TE gap above band 1 of a hexagonal photonic crystal of round holes, with plane group p31m

Light in the plane of an infinite crystal obeys −∇·(∇H/ε) = (2πν)² H, for the field perpendicular to the plane, where ν is 1 over the vacuum wavelength. The cell is spanned by two unit vectors 120° apart. With centres in fractional coordinates, ε = 1 in discs of radius 0.2 centred at (0, 3/4), (1/4, 1/4) and (3/4, 0); and ε = 9 elsewhere. Bound max ν₁(k) and min ν₂(k) over the Brillouin zone.

Bounds, including that on |k|, are rounded outwards (lower ones down, upper ones up). So are the percentages that bound gap/midgap, which come from the printed bounds on ν.

Wave vectors are listed in the reciprocal basis, so exp(2πi G·r) is periodic for integers G = (h, j), and |G|² = (4/3)[h² + hj + j²]. The discs fill f = 3×π×0.2²/(√3/2) ≈ 0.43531 of the cell. So 1/ε has mean 0.4981 and Fourier coefficients (8/9) × f F S, where F = 2J₁(x)/x at x = 2π|G| × radius, and S is the mean of exp(−2πi G·r) over the centres. These are the first few, with each entry calculated from unrounded values:

G | G² | x | F | S | coefficient
(1, 0) | 4/3 | 1.45 | 0.759 | 0.333 | 0.0979
(1, 1) | 4 | 2.51 | 0.393 | −0.333 + 0.667i | −0.0507 + 0.1014i
(2, 0) | 16/3 | 2.90 | 0.258 | −0.333 | −0.0333
(2, 1) | 28/3 | 3.84 | −0.002 | −0.333 + 0.667i | 0.0002 − 0.0004i
(3, 0) | 12 | 4.35 | −0.087 | 0.333 | −0.0112
(2, 2) | 16 | 5.03 | −0.131 | −0.333 | 0.0170
(3, 1) | 52/3 | 5.23 | −0.132 | 0.333 | −0.0170

Write [g] for a function's matrix in the kept plane waves. Ritz's method, with [1/ε], gives upper bounds. By Cauchy–Schwarz, multiplication by a positive g is at least the operator that is [1/g]⁻¹ on those waves and 0 on the rest. Apply that to g = 1/ε − 1/c, with a constant c > 9. The omitted waves then decouple and see ε = c. So replacing [1/ε] by 1/c + [1/g]⁻¹ gives lower bounds, so long as each omitted wave has |k + G|² ≥ cν².

For example, at k = (1/2, 0) keep the two waves with |k + G|² = 1/3, the next having 1. The better standing wave puts 0.4353 − 0.1101 of its squared gradient in the discs, so ν₁² ≤ (1/3)×(0.3252/1 + 0.6748/9), or ν₁ ≤ 0.366. For ν = 0.215, c ≈ 21.63, and the replacement's smaller eigenvalue is 1/c + 1/(0.3252×1.0485 + 0.6748×15.413) ≈ 0.1393, at least ν²/|k|² ≈ 0.1387. So ν₁ ≥ 0.215 there.

Symmetry and time reversal leave 1/12 of the zone, a triangle with corners Γ = (0, 0), M = (1/2, 0) and K = (1/3, 1/3). There |k| ≤ 0.667, so c = (least omitted |G| − 0.667)²/0.53², rounded down, serves up to ν = 0.53. The usual inverse rule, [ε]⁻¹, is the limit c → ∞, which has no such guarantee. Where a coarse search puts the edges:

waves | next G² | c | ν₁ at K | ν₂ at M | ν₂ by the inverse rule | time
19 | 28/3 | 20.3 | [0.260, 0.323] | [0.284, 0.416] | 0.308 | 4 ms
61 | 76/3 | 67.8 | [0.269, 0.286] | [0.315, 0.384] | 0.319 | 9 ms
199 | 76 | 230 | [0.2704, 0.2790] | [0.321, 0.367] | 0.323 | 0.1 s
595 | 676/3 | 732 | [0.2707, 0.2755] | [0.323, 0.350] | 0.324 | 1.5 s

With 595 waves, the symmetry points and corners have:

k | vacuum ν² | ν₁ | ν₂
Γ | 0, 4/3 (×6) | [0.000, 0.001] | [0.499, 0.535]
M | 1/3 (×2) | [0.241, 0.248] | [0.323, 0.350]
K | 4/9 (×3) | [0.270, 0.276] | [0.352, 0.379]

The quadratic form is convex in k. So on a triangle, the top Ritz value in the centre's lowest state is greatest at a corner, and bounds ν₁ from above. Five triangles give ν₁ ≤ 0.320:

corners | its ν there
Γ, (1/4, 0), (1/6, 1/6) | 0.102, 0.155, 0.183
(1/6, 1/6), (1/3, 1/12), (1/4, 1/4) | 0.176, 0.221, 0.248
(1/4, 0), M, (1/6, 1/6) | 0.159, 0.298, 0.186
(1/4, 1/4), (1/3, 1/12), K | 0.244, 0.238, 0.313
(1/3, 1/12), M, K | 0.239, 0.269, 0.320

For ν₂, take the lower-bound form, replace it by its tangent in k at the centre, and add a large penalty, of rank one, on its own lowest state there. The least eigenvalue is then at most ν₂², and concave in k, so it's least at a corner. Five triangles give ν₂ ≥ 0.290:

corners | its ν there
Γ, (1/4, 0), (1/6, 1/6) | 0.473, 0.411, 0.405
(1/6, 1/6), (1/3, 1/12), K | 0.403, 0.355, 0.294
(1/4, 0), (1/3, 1/12), (1/6, 1/6) | 0.413, 0.355, 0.414
(1/4, 0), M, (1/3, 1/12) | 0.404, 0.290, 0.360
(1/3, 1/12), M, K | 0.347, 0.306, 0.307

Now bisect the worst cell repeatedly, each half keeping its parent's bound if that is better.

triangles | max ν₁ ≤ | min ν₂ ≥ | gap/midgap ≥ | time
1 + 1 | 0.358 | 0.240 | not proved | 1.1 s
5 + 5 | 0.320 | 0.290 | not proved | 6.2 s
20 + 20 | 0.277 | 0.322 | 15.0% | 29 s
20 + 80 | 0.277 | 0.323 | 15.3% | 110 s

So 0.277 < ν < 0.323 has no TE mode. Conversely ν₁ ≥ 0.2707 at K and ν₂ ≤ 0.350 at M, which encloses both edges and limits the ratio to 25.6%. Before rounding, the cutoff's uncertainty in those two levels makes up nearly all of the enclosures' combined width. Those two Ritz states hold 91% and 49% of their electric energy where ε = 9.

TM modes fill this gap: band 2 runs from below 0.255 at M to above 0.406 at Γ.

With 301 waves and other sizes:

radius | max ν₁ | min ν₂
0.17 | [0.255, 0.261] | [0.270, 0.286]
0.19 | [0.264, 0.271] | [0.301, 0.331]
0.21 | [0.276, 0.285] | [0.350, 0.388]

Raising ε anywhere lowers every frequency, so 0.285 < ν < 0.301 stays free of TE modes even if each radius errs independently by up to 0.01.